When does the finite-range well r²(1 − r⁴)² first bind in two dimensions, |m| = 1? Pointwise and averaged bounds

Take H = −∇² − g v(r) (ħ = 1, mass ½) in the continuum in two dimensions, with v(r) = r²(1 − r⁴)² for r < 1 and v = 0 beyond. Bound states with |m| = 1 appear at g = g₁, g₂, …. Write the radial function at zero energy as r f, and bound g₁ by iterating from f₀ = 1. Compare the start 1 − 2r/3, and the case of |m| = 2.

Bounds are rounded outwards (lower ones down, upper ones up), and Temple's parameter ρ is rounded down. Errors and gaps come from the printed numbers.

Let h = Gf be the bounded solution of −h″ − 3h′/r = v f on r ≤ 1 with h′(1) = −2h(1), which joins on to the radial function 1/r outside. G has a positive kernel and eigenvalues 1/gⱼ, so g₁ lies between the extremes of f/Gf for any positive f (Collatz–Wielandt). Put fₙ₊₁ = Gfₙ.

v f₀ = r² − 2r⁶ + r¹⁰
f₁ = 1/24 − r⁴/24 + r⁸/40 − r¹²/168
f₀/f₁ has its minimum 1/(1/24) = 24 at r = 0, and has its maximum 1/(2/105) = 105/2 = 52.5 at r = 1. Indeed f₀ − 24f₁ = r⁴(35 − 21r⁴ + 5r⁸)/35 ≥ 0.
v f₁ = r²/24 − r⁶/8 + 3r¹⁰/20 − 41r¹⁴/420 + 31r¹⁸/840 − r²²/168
f₂ = 281/201600 − r⁴/576 + r⁸/640 − r¹²/1120 + 41r¹⁶/120960 − 31r²⁰/369600 + r²⁴/104832
f₁/f₂ has its minimum (1/24)/(281/201600) = 8400/281 ≈ 29.893 at r = 0, and has its maximum (2/105)/(16/27027) = 1287/40 = 32.175 at r = 1. Then f₃ and f₄ are found in the same way, but not written out.

G is symmetric, so aᵢ₊ⱼ = ∫₀¹ r³ v fᵢ fⱼ dr depends only on i + j, and each aₖ/aₖ₊₁ is a Rayleigh quotient above g₁.
a₀ = 1/6 − 1/5 + 1/14 = 4/105 ≈ 0.03809524
a₁ = 1/144 − 1/80 + 3/280 − 41/7560 + 31/18480 − 1/4368 = 32/27027 ≈ 0.001184001, a₀/a₁ = 1287/40 = 32.175
a₂ = 10704/282907625 ≈ 0.00003783567, a₁/a₂ = 565250/18063 ≈ 31.29325
a₃ ≈ 1.2128446×10⁻⁶, a₂/a₃ = 26173287/839000 ≈ 31.19581
a₄ ≈ 3.8893958×10⁻⁸, a₃/a₄ ≈ 31.18337

Temple's inequality needs a number ρ ≤ g₂. Here Tr G = ∫₀¹ r v dr/2 = 1/24 ≈ 0.041667, so g₁ ≤ a₁/a₂ ≤ 31.3 gives g₂ ≥ 1/(1/24 − 1/31.3) ≥ 102. With ρ = 102, g₁ ≥ (ρaₖ₊₁ − aₖ)/(ρaₖ₊₂ − aₖ₊₁) if the numerator is positive, and k = 0 gives about 0.0826729/0.00267524. The row for fₙ gives the extremes of fₙ₋₁/fₙ, and then Temple's lower and Rayleigh's upper bound from the unrounded moments up to a₂ₙ, each pair with its relative gap.

iterate | least ratio | greatest | gap/g₁ | Temple | Rayleigh | gap/g₁
f₁ | 24.0 | 52.5 | 91% | 30.90 | 31.30 | 1.3%
f₂ | 29.8 | 32.18 | 7.6% | 31.1778 | 31.1834 | 0.018%
f₃ | 30.98 | 31.30 | 1.0% | 31.181387 | 31.181486 | 0.00032%
f₄ | 31.152 | 31.196 | 0.14% | 31.1814494 | 31.18145129 | 6.1×10⁻⁶%

A validated node count gives 31.18145063 < g₁ < 31.18145064, and g₂ ≈ 229.3. Measured from the middle of that interval, the last step divided the least ratio's error by 6.8 and Rayleigh's by 54. Knowing g₂ ≥ 229 would raise Temple's bound at f₂ to 31.181404, and cut its error from 0.012% to 0.00015%.

Starting instead from f₀ = 1 − 2r/3:
v f₀ = r² − 2r³/3 − 2r⁶ + 4r⁷/3 + r¹⁰ − 2r¹¹/3
f₁ = 329/14040 − r⁴/24 + 2r⁵/105 + r⁸/40 − 4r⁹/297 − r¹²/168 + 2r¹³/585
f₀/f₁ has an interior minimum just above 30.27 at r ≈ 0.63, and has its maximum 1/(329/14040) = 14040/329 ≈ 42.675 at r = 0. Then f₂ is found in the same way, but not written out.
a₀ = 1/6 − 4/21 + 1/18 − 1/5 + 8/33 − 2/27 + 1/14 − 4/45 + 1/36 = 433/41580 ≈ 0.01041366
a₁ = 126653/379632825 ≈ 0.0003336197, a₀/a₁ = 110694285/3546284 ≈ 31.21416
a₂ ≈ 0.00001069874, a₁/a₂ ≈ 31.18309
So a₁/a₂ gives g₁ ≤ 31.1831, an error of 0.0053% instead of 0.38%, and f₁/f₂ lies between 31.123 and 31.37, a gap of 0.79% instead of 7.6%.

For |m| = 2, the radial function is r²f, −h″ − 5h′/r = v f with h′(1) = −4h(1), and aᵢ₊ⱼ = ∫₀¹ r⁵ v fᵢ fⱼ dr. From f₀ = 1:
v f₀ = r² − 2r⁶ + r¹⁰
f₁ = 1/48 − r⁴/32 + r⁸/48 − r¹²/192
f₀/f₁ has its minimum 1/(1/48) = 48 at r = 0, and has its maximum 1/(1/192) = 192 at r = 1. Indeed f₀ − 48f₁ = r⁴(6 − 4r⁴ + r⁸)/4 ≥ 0.
v f₁ = r²/48 − 7r⁶/96 + 5r¹⁰/48 − 5r¹⁴/64 + r¹⁸/32 − r²²/192
f₂ = 19/61440 − r⁴/1536 + 7r⁸/9216 − 5r¹²/9216 + r¹⁶/4096 − r²⁰/15360 + r²⁴/129024
f₁/f₂ has its minimum (1/48)/(19/61440) = 1280/19 ≈ 67.368 at r = 0, and has its maximum (1/192)/(1/16128) = 84 at r = 1.
a₀ = 1/8 − 1/6 + 1/16 = 1/48 ≈ 0.02083333
a₁ = 1/384 − 7/1152 + 5/768 − 1/256 + 1/768 − 1/5376 = 1/4032 ≈ 0.0002480159, a₀/a₁ = 84
a₂ = 1187/371589120 ≈ 3.194388×10⁻⁶, a₁/a₂ = 92160/1187 ≈ 77.64111
a₃ ≈ 4.1741752×10⁻⁸, a₂/a₃ = 4073784/53233 ≈ 76.52742
a₄ ≈ 5.4713870×10⁻¹⁰, a₃/a₄ = 417346720/5470459 ≈ 76.29099
Tr G = 1/48 ≈ 0.020833 and g₁ ≤ a₁/a₂ ≤ 77.65 allow ρ = 125. Temple's quotient at f₂ is about (2.02333×10⁻⁶)/(2.66506×10⁻⁸), so the moments give 75.92 ≤ g₁ ≤ 76.291, while f₁/f₂ lies between 67.3 and 84.0. These gaps are 0.49% and 22% of the node count's g₁ ≈ 76.22.